Certifying the spin gap of a Möbius ladder with 6 rungs in the Hubbard model

The 12 sites have one orbital each, and the 18 bonds are 1–2–…–12, 1–7, 1–12, 2–8, 3–9, 4–10, 5–11 and 6–12. The Hamiltonian is H = −Σ tᵢⱼhᵢⱼ + U Σ nᵢ↑nᵢ↓, where hᵢⱼ = Σσ (c†ᵢσ cⱼσ + h.c.) hops along a bond. The hopping tᵢⱼ is −0.5 on 1–7, 2–8, 3–9, 4–10, 5–11 and 6–12, and −1 on the other bonds, with U = 1.

For 12 electrons in this finite lattice model, E(S) is the lowest energy with total spin S. Which spin lies lowest, and by how much?

Bounds are rounded outwards (lower ones down, upper ones up, after a tiny safety margin that can shift even round values). Gaps and ratios come from the rounded numbers.

The one-electron levels are −2.232 (twice), −1.500, −0.500 (four times), 1.232 (twice), 1.500 (twice) and 2.500, so 12 free electrons leave an open shell, with six in the four orbitals at −0.500. The odd ring on sites 1, 2, 3, 4, 5, 6 and 7 puts the graph outside Lieb's theorem. The table has the first four of the seven possible spins.

S | multiplets | free electrons | E(S) ≤ (Lanczos vector)
0 | 226,512 | −14.93 | −12.2568
1 | 382,239 | −14.93 | −12.2270
2 | 196,625 | −13.20 | −10.7273
3 | 44,044 | −11.46 | −9.3264

The trial states suggest Δ = E(1) − E(0) ≈ 0.0298, but a positive lower bound on Δ needs a lower bound on E(1) above −12.2568. We minimize ⟨H⟩ over moments for which ⟨A†B⟩ is a positive semidefinite matrix, and verify the dual solution in interval arithmetic. The sector enters as ⟨A†Z⟩ = 0 for Z = Σnᵢ − 12 and the total Sᶻ − S and S⁺, which annihilate a multiplet's top state. Moments are averaged over the 24 permutations of the sites that preserve H. Rung 0 draws A and B from 1, cᵢσ, nᵢ, nᵢ↑nᵢ↓, cᵢ↑cᵢ↓ and the spins Sᵢ, and each later rung adds a family, all together with adjoints, spin-rotated images and i ↔ j.

rung | added | moments | seconds | E(0) ≥ | E(1) ≥ | Δ ≥ | Δ ≤
0 | – | 38 and 63 | 0.2 | −14.9283 | −14.9283 | −2.6715 | 2.7013
1 | nᵢ↓cᵢ↑ on the 12 sites | 50 and 87 | 0.1 | −12.9380 | −12.5772 | −0.3204 | 0.7110
2 | Sᶻᵢcⱼ↑ + S⁻ᵢcⱼ↓ on the 18 bonds | 113 and 217 | 0.3 | −12.5380 | −12.4355 | −0.1787 | 0.3110
3 | Sᶻᵢcₖ↑ + S⁻ᵢcₖ↓ on the 24 pairs i, k two bonds apart | 263 and 543 | 1.8 | −12.4501 | −12.3409 | −0.0841 | 0.2231
4 | c†ᵢσ cⱼσ′ and cᵢσ cⱼσ′ on the 18 bonds | 341 and 727 | 3.7 | −12.4501 | −12.3407 | −0.0839 | 0.2231
5 | c†ⱼ↓cᵢ↑cᵢ↓ on the 18 bonds | 483 and 1024 | 7.3 | −12.4460 | −12.3203 | −0.0635 | 0.2190
6 | nᵢcⱼ↑ on the 18 bonds | 669 and 1399 | 15 | −12.4359 | −12.3080 | −0.0512 | 0.2089

No rung proves Δ > 0: the last leaves 0.0810 between the bounds on E(1), which is 2.7 times the expected gap. The differences of each rung's two lower bounds, 0.3608, 0.1025, 0.1092, 0.1094, 0.1257 and 0.1279 from rung 1 on, are only estimates. At rung 6, a rotation-invariant mixture with only ⟨S²⟩ ≥ 2 has 669 moments and gives E(1) ≥ −12.4340, a loss of 0.1260. Keeping Sᶻ = 1 but dropping the condition on S⁺ gives −12.3080, with no loss at these digits.

Some uncertified moments at rung 6, beside the symmetry-averaged trial states', are:

moment | S = 0, optimum | S = 0, trial | S = 1, optimum | S = 1, trial
⟨Sᶻ₁⟩ | 0.000 | 0.000 | 0.083 | 0.083
⟨h₁₂⟩ | −1.162 | −1.222 | −1.136 | −1.177
⟨h₁₇⟩ | −0.254 | −0.006 | −0.337 | −0.193
electrons per orbital at −2.232 | 1.990 | 1.987 | 1.991 | 1.989
electrons per orbital at −1.500 | 1.987 | 1.985 | 1.985 | 1.984
electrons per orbital at −0.500 | 1.487 | 1.487 | 1.477 | 1.488
electrons per orbital at 1.232 | 0.021 | 0.019 | 0.035 | 0.021

For other values of U the first rungs give these lower bounds on Δ.

U | E(0) ≤ | E(1) ≤ | difference | rung 1 | rung 2 | rung 3 | rung 4 | rung 5 | rung 6
−8 | −52.171 | −47.236 | 4.935 | 2.524 | 2.805 | 2.958 | 3.073 | 3.555 | 3.945
−2 | −22.273 | −21.525 | 0.748 | −0.133 | −0.052 | 0.110 | 0.135 | 0.345 | 0.478
2 | −10.068 | −9.983 | 0.085 | −0.779 | −0.382 | −0.214 | −0.214 | −0.181 | −0.162
4 | −6.990 | −6.849 | 0.141 | −1.255 | −0.561 | −0.358 | −0.358 | −0.328 | −0.309
8 | −4.048 | −3.935 | 0.113 | −1.211 | −0.467 | −0.295 | −0.295 | −0.278 | −0.260
16 | −2.122 | −2.057 | 0.065 | −0.740 | −0.254 | −0.142 | −0.141 | −0.135 | −0.125